Delsarte–Yudin bounds for 87 particles on the sphere S⁴ with the Riesz repulsion 1/√r

N = 87 classical particles lie on the unit sphere in ℝ⁵, and r is the chord between two. The energy E sums 1/√r over all 3741 pairs, and E₀ is its minimum.

Bounds are rounded outwards (lower ones down, upper ones up). Gaps come from the printed bounds, and shares of the gap are rounded so that they add up.

With t = x·y = 1 − r²/2, a pair has f(t) = 1/(2 − 2t)^(1/4). The zonal polynomials of S⁴ are P₁ = t, P₂ = (5t² − 1)/4, P₃ = (7t³ − 3t)/4, P₄ = (21t⁴ − 14t² + 1)/8, P₅ = (33t⁵ − 30t³ + 5t)/8, P₆ = (429t⁶ − 495t⁴ + 135t² − 5)/64, … By the addition theorem, each structure factor S_k = 1 + (2/87) Σ_pairs P_k(t) is a sum of squares. For h = Σ c_k P_k,
E = 3784.5 c₀ − 43.5 h(1) + Σ_pairs (f − h) + 43.5 Σ_(k≥1) c_k S_k,
so E₀ ≥ 3784.5 c₀ − 43.5 h(1) if h ≤ f and c₁, c₂, … ≥ 0.

Where should h touch f? The uniform moments are ⟨t^j⟩ = 0, 1/5, 0, 3/35, 0, 1/21, 0, 1/33, … If S₁ to S_m vanished, a particle's 86 partners would have Σ t^j = 87⟨t^j⟩ − 1 = −1, 82/5, −1, 226/35, −1, 22/7, −1, 18/11, … up to j = m. Rule m, the Gauss or Radau quadrature for these sums, puts w partners at each root t of a polynomial. As f's derivatives are nonnegative, its Hermite interpolant there is an h ≤ f. Each has c_k ≥ 0, and proves E₀ ≥ 43.5 Σ w f. The last column is the rule's own 1 + Σ w P_(m+1)(t), which no real configuration can make negative. All entries are calculated from the unrounded t and w.
m | polynomial | t (w) | f(t) | lower bound | S_(m+1)
1 | 86t + 1 | −0.012 (86) | 0.8385 | 3136 | −20
2 | (t + 1)(425t − 77) | −1 (14.04), 0.181 (71.96) | 0.7071, 0.8840 | 3198.9 | −22
3 | 405t² + 20t − 77 | −0.461 (41.71), 0.412 (44.29) | 0.7648, 0.9603 | 3237.7 | −8.6
4 | (t + 1)(539t² − 114t − 77) | −1 (4.05), −0.287 (48.13), 0.498 (33.82) | 0.7071, 0.7895, 0.9991 | 3247.44 | −8.7
5 | 469t³ + 70t² − 181t − 10 | −0.675 (18.27), −0.055 (44.06), 0.580 (23.67) | 0.7392, 0.8298, 1.044 | 3253.31 | −3.5
6 | (t + 1)(1197t³ − 119t² − 399t + 17) | −1 (1.43), −0.552 (24.48), 0.042 (39.98), 0.609 (20.11) | 0.7071, 0.7534, 0.8500, 1.063 | 3254.697 | −2.1
7 | 777t⁴ + 420t³ − 378t² − 140t + 17 | −0.827 (6), −0.433 (25.62), 0.099 (35.79), 0.620 (18.58) | 0.7233, 0.7686, 0.8630, 1.071 | 3255.070 | 2.1
At m = 8, the rule has a root outside (−1, 1). Rule 7 has S₉ = 5.1, S₁₀ = −0.42, S₁₁ = −2.0, S₁₂ = 1.8, S₁₃ = 1.3.

For an explicit h of degree 5, round the nodes to −0.7, −0.7, −0.1, −0.1, 0.6, 0.6 (doubled where h is tangent). Calculated unrounded and shown to 5 decimals, f's divided differences are
order 0: 0.73643, 0.73643, 0.8211, 0.8211, 1.05737, 1.05737
order 1: 0.1083, 0.14111, 0.18661, 0.33754, 0.66086
order 2: 0.05469, 0.07583, 0.2156, 0.46189
order 3: 0.03523, 0.10752, 0.35184
order 4: 0.05561, 0.18794
order 5: 0.10179
h = 0.73643 + 0.1083(t + 0.7) + 0.05469(t + 0.7)² + 0.03523(t + 0.7)²(t + 0.1) + 0.05561(t + 0.7)²(t + 0.1)² + 0.10179(t + 0.7)²(t + 0.1)²(t − 0.6)
= 0.84074 + 0.20695t + 0.11467t² + 0.10588t³ + 0.1574t⁴ + 0.10179t⁵
= 0.87716 + 0.27656 P₁ + 0.17568 P₂ + 0.11338 P₃ + 0.05996 P₄ + 0.02468 P₅.
Here f − h = (t + 0.7)²(t + 0.1)²(t − 0.6)² f⁽⁶⁾(ξ)/720 ≥ 0, h(1) = 1.5274 and E₀ ≥ 3253.1.

Rule 7 violates S₁₀ ≥ 0. Linear programs go further, with h ≤ f proved in interval arithmetic.
degree | k > 7 held at S_k ≈ 0 | nearest shells t (w) with w ≥ 0.01, uncertified | lower bound | next S_k ≤ −0.002 (k ≤ 24) | seconds
10 | 10 | −0.427 (25.44), 0.1 (35.61), 0.621 (18.55) | 3255.075 | S₁₁ = −2.3 | 0.08
11 | 10, 11 | −0.224 (15.1), 0.131 (30.92), 0.623 (18.13) | 3255.127 | S₁₂ = −0.30 | 0.07
12 | 10, 11, 12 | −0.191 (15.02), 0.138 (29.79), 0.624 (18.06) | 3255.133 | S₁₉ = −0.095 | 0.07
19 | 10, 11, 12, 19 | −0.19 (15), 0.138 (29.74), 0.624 (18.06) | 3255.133 | – | 0.09

The best of 1000 numerical descents has, numerically, 87 inequivalent sites, with t from −1 to 0.733. Its verified energy gives 3255.133 ≤ E₀ ≤ 3255.481. Random positions average 3298.02, so the correlation energy (the amount that the upper bound saves) is 42.54. Relative to the correlation energy, the gap is 281% at degree 1, 133% at 2, 42% at 3, 19% at 4, 5.1% at 5, 1.8% at 6, 0.97% at 7, 0.95% at 10, 0.83% at 11, 0.82% at 12 and 0.82% at 19.

Of the remaining gap of 0.348, Σ (f − h) supplies 64.0% (all shares are uncertified, and from unrounded values). Here the trial's pairs are assigned to the relaxed optimum's nearest shell in t:
r | partners, relaxed | partners, trial | share of gap
0.868 | 18.1 | 19.33 | 53.6%
1.313 | 29.7 | 25.89 | 8.4%
1.543 | 15.0 | 19.56 | 0.5%
1.745 | 19.0 | 18.51 | 0.8%
1.926 | 4.05 | 1.72 | 0.3%
1.989 | 0.13 | 0.99 | 0.4%
The S_k supply 36.0%, with 2.5% from those that the next table leaves out. Forbidding P_k at degree 19 adds the last column to the relative gap. A 0 means zero within the solvers' tolerance.
k | c_k | relaxed S_k | trial S_k | share of gap | loss
1 | 0.281 | 0 | 1.7×10⁻⁹ | under 0.1% | 1000%
2 | 0.186 | 0 | 2.5×10⁻⁵ | 0.1% | 237%
5 | 0.0435 | 0 | 0.0030 | 1.6% | 15%
6 | 0.0185 | 0 | 0.017 | 3.9% | 3.5%
7 | 0.00478 | 0 | 0.073 | 4.4% | 0.63%
8 | 0 | 2.8 | 4.3 | 0% | 0
9 | 0 | 3.6 | 0.21 | 0% | 0
10 | 0.000903 | 0 | 1.5 | 17.2% | 0.016%
12 | 0.000465 | 0 | 1.1 | 6.3% | 0.013%

No slack term can exceed the gap, so a ground state has every r ≥ 0.28 (by interval bounds on the last f − h; the trial's least is 0.731) and S₁ ≤ 0.348/(43.5c₁) ≤ 0.029, or |Σx| ≤ 1.6.